Intermediate Hamiltonians for a power plus a logarithm

In the continuum in three dimensions, H = −∇² + V(r) (ħ = 1, mass ½), with V(r) = r² − 0.2 ln r. Bound the lowest level E with ℓ = 0 and with ℓ = 1, by splitting off a solvable harmonic Hamiltonian H₀ and projecting the rest on N functions. Errors, in brackets, are relative to the kinetic energy.

Bounds are rounded outwards (lower ones down, upper ones up). Errors come from the printed numbers.

Write H = H₀ + W with W > 0. By Cauchy–Schwarz, W ≥ Σ|i⟩(B⁻¹)ᵢⱼ⟨j| for any N functions, where Bᵢⱼ = ⟨i|1/W|j⟩. Bazley takes H₀'s lowest eigenstates, so the levels are bounded below by those of an N×N matrix, but capped at the first level of H₀ that is left out. Ritz's upper bound uses ⟨i|W|j⟩ in place of B⁻¹. Integrals and eigenvalues are enclosed in interval arithmetic, and errors are measured from the middle of a validated node count's interval. The tables give that matrix's lowest eigenvalue, the cap, and the resulting bounds.

For ℓ = 0, 2.9944350 < E < 2.9944351, with a kinetic energy near 1.45, and the next level is between 6.929029 and 6.929030, with a kinetic energy near 3.45. The base potential 0.22 + 0.64r² leaves W = −0.22 + 0.36r² − 0.2 ln r. H₀'s levels begin 2.62, 5.82 and 9.02, and its first two reduced radial functions are r e^(−2r²/5) and (1 − 8r²/15)r e^(−2r²/5). In the first, ⟨1/W⟩ ≈ 14.71538, whose inverse 0.0679561 replaces ⟨W⟩ ≈ 0.429037. For N = 2, with normalized functions, B ≈ [[14.715379, 12.707554], [12.707554, 13.161326]] and B⁻¹ ≈ [[0.408839, −0.394743], [−0.394743, 0.457113]].
N | matrix's lowest | cap | lower | Ritz | lower, next level
1 | 2.688 | 5.82 | 2.68 (22%) | 3.050 (3.8%) | 5.82 (32%)
2 | 2.9816 | 9.02 | 2.981 (0.93%) | 2.99511 (0.047%) | 6.32 (18%)
3 | 2.9816 | 12.22 | 2.981 (0.93%) | 2.994522 (0.0060%) | 6.889 (1.2%)
4 | 2.98563 | 15.42 | 2.9856 (0.61%) | 2.994502 (0.0046%) | 6.915 (0.41%)
6 | 2.99017 | 21.82 | 2.9901 (0.30%) | 2.994458 (0.0016%) | 6.9202 (0.26%)

Lowering the base to 0.64r² − 4.6 makes W more nearly constant, but lowers the caps. In its lowest state, ⟨1/W⟩ ≈ 0.191852, whose inverse 5.21235 replaces ⟨W⟩ ≈ 5.24904. For N = 2, with normalized functions, B ≈ [[0.19185209, 0.014950378], [0.014950378, 0.16899485]] and B⁻¹ ≈ [[5.248532, −0.4643191], [−0.4643191, 5.958417]].
N | matrix's lowest | cap | lower | Ritz | lower, next level
1 | 3.0123 | 1 | 1.00 (138%) | 3.050 (3.8%) | 1.00 (172%)
2 | 2.994148 | 4.2 | 2.99414 (0.020%) | 2.99511 (0.047%) | 4.20 (79%)
3 | 2.994243 | 7.4 | 2.99424 (0.013%) | 2.994522 (0.0060%) | 6.92824 (0.023%)
4 | 2.994265 | 10.6 | 2.99426 (0.012%) | 2.994502 (0.0046%) | 6.92878 (0.0072%)
6 | 2.9943376 | 17 | 2.994337 (0.0068%) | 2.994458 (0.0016%) | 6.92883 (0.0058%)
The cap sets the lower bound on E at N = 1.
The lowered base gives the better lower bound on E at N = 2, 3, 4 and 6.

For ℓ = 1, 4.92858977 < E < 4.92858978, with a kinetic energy near 2.45, and the next level is between 8.889094 and 8.889095, with a kinetic energy near 4.45. With the base 0.22 + 0.64r², H₀'s levels begin 4.22, 7.42 and 10.62, and its first two reduced radial functions are r²e^(−2r²/5) and (1 − 8r²/25)r²e^(−2r²/5). In the first, ⟨1/W⟩ ≈ 4.339705, whose inverse 0.230430 replaces ⟨W⟩ ≈ 0.812370. For N = 2, with normalized functions, B ≈ [[4.339705, 4.263946], [4.263946, 5.869768]] and B⁻¹ ≈ [[0.804979, −0.584757], [−0.584757, 0.595147]].
N | matrix's lowest | cap | lower | Ritz | lower, next level
1 | 4.450 | 7.42 | 4.45 (20%) | 5.04 (4.5%) | 7.42 (33%)
2 | 4.9147 | 10.62 | 4.914 (0.60%) | 4.9314 (0.11%) | 8.12 (17%)
3 | 4.92518 | 13.82 | 4.9251 (0.14%) | 4.928617 (0.0011%) | 8.809 (1.8%)
4 | 4.925898 | 17.02 | 4.9258 (0.11%) | 4.928606 (0.00066%) | 8.8843 (0.11%)
6 | 4.92757 | 23.42 | 4.9275 (0.044%) | 4.9285947 (0.00020%) | 8.8857 (0.076%)

Lowering the base to 0.64r² − 4.6 makes W more nearly constant, but lowers the caps. In its lowest state, ⟨1/W⟩ ≈ 0.179645, whose inverse 5.56653 replaces ⟨W⟩ ≈ 5.63237. For N = 2, with normalized functions, B ≈ [[0.179645159, 0.0183163605], [0.0183163605, 0.160147084]] and B⁻¹ ≈ [[5.6322075, −0.64416747], [−0.64416747, 6.3179346]].
N | matrix's lowest | cap | lower | Ritz | lower, next level
1 | 4.9665 | 2.6 | 2.60 (95%) | 5.04 (4.5%) | 2.60 (141%)
2 | 4.928203 | 5.8 | 4.92820 (0.016%) | 4.9314 (0.11%) | 5.80 (69%)
3 | 4.9285524 | 9 | 4.928552 (0.0015%) | 4.928617 (0.0011%) | 8.88861 (0.011%)
4 | 4.9285556 | 12.2 | 4.928555 (0.0014%) | 4.928606 (0.00066%) | 8.88888 (0.0048%)
6 | 4.9285730 | 18.6 | 4.928573 (0.00068%) | 4.9285947 (0.00020%) | 8.889041 (0.0012%)
The cap sets the lower bound on E at N = 1.
The lowered base gives the better lower bound on E at N = 2, 3, 4 and 6.